Charge transfer with seven strictly correlated electrons on 8 sites of a simple cubic lattice

A finite lattice model has seven electrons, at most two per site. The sites are A (1,0,0), B (0,1,0), C (1,1,0), D (1,0,1), E (2,0,1), F (0,1,1), G (1,1,1), H (1,1,2). The screened pair energy 120 exp(−r/5)/r is rounded to w = 98, 64, 49, 40, 34, 30 at squared distances r² = 1, 2, 3, 4, 5, 6. A pair on one site has w = 290. For 0 ≤ x ≤ 1 the mean occupations are ρ = A 0.9, B 0.6, C 0.6, D 2 − x, E 1 − x, F 0.5 + x, G 0.9, H 0.5 + x. A plan is a mixture of configurations (lists of occupied sites) with these means, and V(x) is the least mean repulsion of any plan.

The pair energies are
    A   B   C   D   E   F   G   H
A 290  64  98  98  64  49  64  34
B     290  98  49  30  98  64  34
C         290  64  49  64  98  40
D             290  98  64  98  64
E                 290  34  64  49
F                     290  98  64
G                         290  98
H                             290

Lower bounds. For a potential u on the sites, let c be the least of repulsion minus summed u over the 1016 configurations. Averaging over a plan gives V(x) ≥ c + Σ u_i ρ_i(x), a line of slope u_F + u_H − u_D − u_E. Each u below is optimal at the stated x, and a configuration that attains c is in brackets.
1. At x = 0, u = (137, 45, 128, 378, 69, 64, 205, 0) has c = 1797 − 1340 = 457 (ABCDDEG) and Σuρ = 1268.6 − 383x, so V ≥ 1725.6 − 383x.
2. At x = 1, u = (83, 123, 144, 305, 0, 345, 264, 266) has c = 1502 − 1530 = −28 (ABCDFGH) and Σuρ = 1388 + 306x, so V ≥ 1360 + 306x.
3. Lines 1 and 2 cross at x ≈ 0.53, where u = (98, 49, 123, 320, 0, 252, 211, 213) has c = 1611 − 1375 = 236 (ABCDDFH) and Σuρ = 1253.8 + 145x, so V ≥ 1489.8 + 145x.
4. Lines 1 and 3 cross at x ≈ 0.45, where u = (117, 43, 117, 354, 34, 88, 205, 0) has c = 1611 − 1073 = 538 (ABCDDFH) and Σuρ = 1171.8 − 300x, so V ≥ 1709.8 − 300x.
5. Lines 2 and 3 cross at x ≈ 0.81, where u = (102, 62, 123, 324, 0, 284, 243, 245) has c = 1502 − 1383 = 119 (ABCDFGH) and Σuρ = 1334 + 205x, so V ≥ 1453 + 205x.
6. Lines 1 and 4 cross at x ≈ 0.19, where u = (111, 19, 102, 363, 43, 64, 205, 0) has c = 1728 − 1163 = 565 (ABCDDGH) and Σuρ = 1158 − 342x, so V ≥ 1723 − 342x.
7. Lines 3 and 4 cross at x ≈ 0.49, where u = (92, 43, 117, 329, 9, 88, 205, 0) has c = 1611 − 998 = 613 (ABCDDFH) and Σuρ = 1074.3 − 250x, so V ≥ 1687.3 − 250x.
8. Lines 3 and 5 cross at x ≈ 0.61, where u = (102, 53, 123, 324, 0, 275, 234, 236) has c = 1502 − 1347 = 155 (ABCDFGH) and Σuρ = 1311.5 + 187x, so V ≥ 1466.5 + 187x.
9. Lines 2 and 5 cross at x ≈ 0.92, where u = (83, 102, 123, 305, 0, 324, 243, 245) has c = 1502 − 1425 = 77 (ABCDFGH) and Σuρ = 1322.9 + 264x, so V ≥ 1399.9 + 264x.
10. Lines 1 and 6 cross at x ≈ 0.06, where u = (122, 30, 113, 363, 54, 64, 205, 0) has c = 1728 − 1196 = 532 (ABCDDGH) and Σuρ = 1192.1 − 353x, so V ≥ 1724.1 − 353x.
11. Lines 4 and 6 cross at x ≈ 0.31, where u = (102, 19, 93, 354, 34, 64, 196, 0) has c = 1728 − 1118 = 610 (ABCDDGH) and Σuρ = 1109.4 − 324x, so V ≥ 1719.4 − 324x.
12. Lines 3 and 8 cross at x ≈ 0.55, where u = (98, 49, 123, 320, 0, 271, 230, 232) has c = 1502 − 1323 = 179 (ABCDFGH) and Σuρ = 1289.9 + 183x, so V ≥ 1468.9 + 183x.

Upper bounds. At both ends, and wherever the highest line changes, a plan attains it:
x = 0: 0.3 ABDDEGH + 0.3 ACDDEFG + 0.1 ABCDDEG + 0.1 ABDDEFG + 0.1 ACDDEFH + 0.1 BCDDEGH costs 0.3·1669 + 0.3·1816 + 0.1·1797 + 0.1·1733 + 0.1·1611 + 0.1·1660 = 1725.6.
Lines 1 and 10, x = 1.5/30 = 0.05: 0.3 ACDDEFG + 0.25 ABDDEGH + 0.15 ABDDEFG + 0.1 ACDDEFH + 0.1 BCDDEGH + 0.05 ABCDDGH + 0.05 ABCDEGH costs 0.3·1816 + 0.25·1669 + 0.15·1733 + 0.1·1611 + 0.1·1660 + 0.05·1728 + 0.05·1419 = 1706.45.
Lines 10 and 6, x = 1.1/11 = 0.1: 0.2 ABDDEFG + 0.2 ABDDEGH + 0.2 ACDDEFG + 0.1 ABCDDGH + 0.1 ACDDEFH + 0.1 ACDEFGH + 0.1 BCDDEGH costs 0.2·1733 + 0.2·1669 + 0.2·1816 + 0.1·1728 + 0.1·1611 + 0.1·1453 + 0.1·1660 = 1688.8.
Lines 6 and 11, x = 3.6/18 = 0.2: 0.3 ABDDEFG + 0.2 ACDEFGH + 0.1 ABCDDGH + 0.1 ABDDEGH + 0.1 ACDDEFH + 0.1 ACDDFGH + 0.1 BCDDEGH costs 0.3·1733 + 0.2·1453 + 0.1·1728 + 0.1·1669 + 0.1·1611 + 0.1·1773 + 0.1·1660 = 1654.6.
Lines 11 and 4, x = 9.6/24 = 0.4: 0.3 ABDEFGH + 0.3 ACDDFGH + 0.1 ABCDDGH + 0.1 ABDDEFG + 0.1 ACDEFGH + 0.1 BCDDEFH costs 0.3·1379 + 0.3·1773 + 0.1·1728 + 0.1·1733 + 0.1·1453 + 0.1·1528 = 1589.8.
Lines 4 and 7, x = 22.5/50 = 0.45: 0.4 ABDEFGH + 0.35 ACDDFGH + 0.05 ABCDDFH + 0.05 ABCDDGH + 0.05 ACDEFGH + 0.05 BCDDEFG + 0.05 BCDDEFH costs 0.4·1379 + 0.35·1773 + 0.05·1611 + 0.05·1728 + 0.05·1453 + 0.05·1733 + 0.05·1528 = 1574.8.
Lines 7 and 3, x = 197.5/395 = 0.5: 0.4 ABDEFGH + 0.3 ACDDFGH + 0.1 ABCDDFH + 0.1 ACDEFGH + 0.1 BCDDFGH costs 0.4·1379 + 0.3·1773 + 0.1·1611 + 0.1·1453 + 0.1·1724 = 1562.3.
Lines 3 and 12, x = 20.9/38 = 0.55: 0.4 ABDEFGH + 0.3 ACDDFGH + 0.1 ABCDFGH + 0.05 ACDDFFH + 0.05 ACDEFGH + 0.05 BCDDFGH + 0.05 BCDDFHH costs 0.4·1379 + 0.3·1773 + 0.1·1502 + 0.05·1814 + 0.05·1453 + 0.05·1724 + 0.05·1726 = 1569.55.
Lines 12 and 8, x = 2.4/4 = 0.6: 0.4 ABDEFGH + 0.3 ACDDFGH + 0.1 ABCDFGH + 0.1 ACDFFHH + 0.1 BCDDFGH costs 0.4·1379 + 0.3·1773 + 0.1·1502 + 0.1·1726 + 0.1·1724 = 1578.7.
Lines 8 and 5, x = 13.5/18 = 0.75: 0.25 ABDEFGH + 0.15 ABDDFGH + 0.15 ACDFFGH + 0.15 ACDFGHH + 0.1 ABCDFGH + 0.1 ACDFFHH + 0.1 BCDDFGH costs 0.25·1379 + 0.15·1703 + 0.15·1724 + 0.15·1685 + 0.1·1502 + 0.1·1726 + 0.1·1724 = 1606.75.
Lines 5 and 9, x = 53.1/59 = 0.9: 0.3 ABDFGHH + 0.3 ACDFFGH + 0.1 ABCDFGH + 0.1 ABDEFGH + 0.1 ACDFFHH + 0.1 BCDDFGH costs 0.3·1624 + 0.3·1724 + 0.1·1502 + 0.1·1379 + 0.1·1726 + 0.1·1724 = 1637.5.
Lines 9 and 2, x = 39.9/42 = 0.95: 0.35 ABDFGHH + 0.3 ACDFFGH + 0.1 ABCDFGH + 0.1 ACDFFHH + 0.05 ABDFFGH + 0.05 BCDDFGH + 0.05 BCDEFGH costs 0.35·1624 + 0.3·1724 + 0.1·1502 + 0.1·1726 + 0.05·1703 + 0.05·1724 + 0.05·1419 = 1650.7.
x = 1: 0.3 ABDFGHH + 0.3 ACDFFGH + 0.1 ABCDFGH + 0.1 ABDFFGH + 0.1 ACDFFHH + 0.1 BCDFGHH costs 0.3·1624 + 0.3·1724 + 0.1·1502 + 0.1·1703 + 0.1·1726 + 0.1·1685 = 1666.
Mixing neighbouring plans attains it in between, so V is exact throughout. Its greatest sag below its end-to-end chord is 133.5, and relative to that the largest gap was 33% with 2 lines, 16% with 3, 8.7% with 4, 3.9% with 5, 1.8% with 6 or 7, 1.5% with 8 to 10 and 0.14% with 11.

At a kink two potentials are optimal, so their difference stops a combination of counts n from fluctuating:
x | slope | in every optimal plan
0.05 | −383 → −353 | n(FGH) = 2
0.1 | −353 → −342 | n(DFGH) = 4
0.2 | −342 → −324 | n(BFH) = 2
0.4 | −324 → −300 | 8n(BCF) + 5n(A) + 3n(G) = 24, and also n(ABCF) = 3
0.45 | −300 → −250 | n(ADE) = 3
0.5 | −250 → 145 | 207n(H) + 158n(F) − 15n(DE) = 335, and also n(F) = 1
0.55 | 145 → 183 | n(FGH) = 3
0.6 | 183 → 187 | n(CE) = 1
0.75 | 187 → 205 | n(BFGH) = 4
0.9 | 205 → 264 | 40n(BF) − 19n(AD) = 42
0.95 | 264 → 306 | n(ADE) = 2
For any bias b between −250 and 145, V(x) − bx is least at x = 0.5.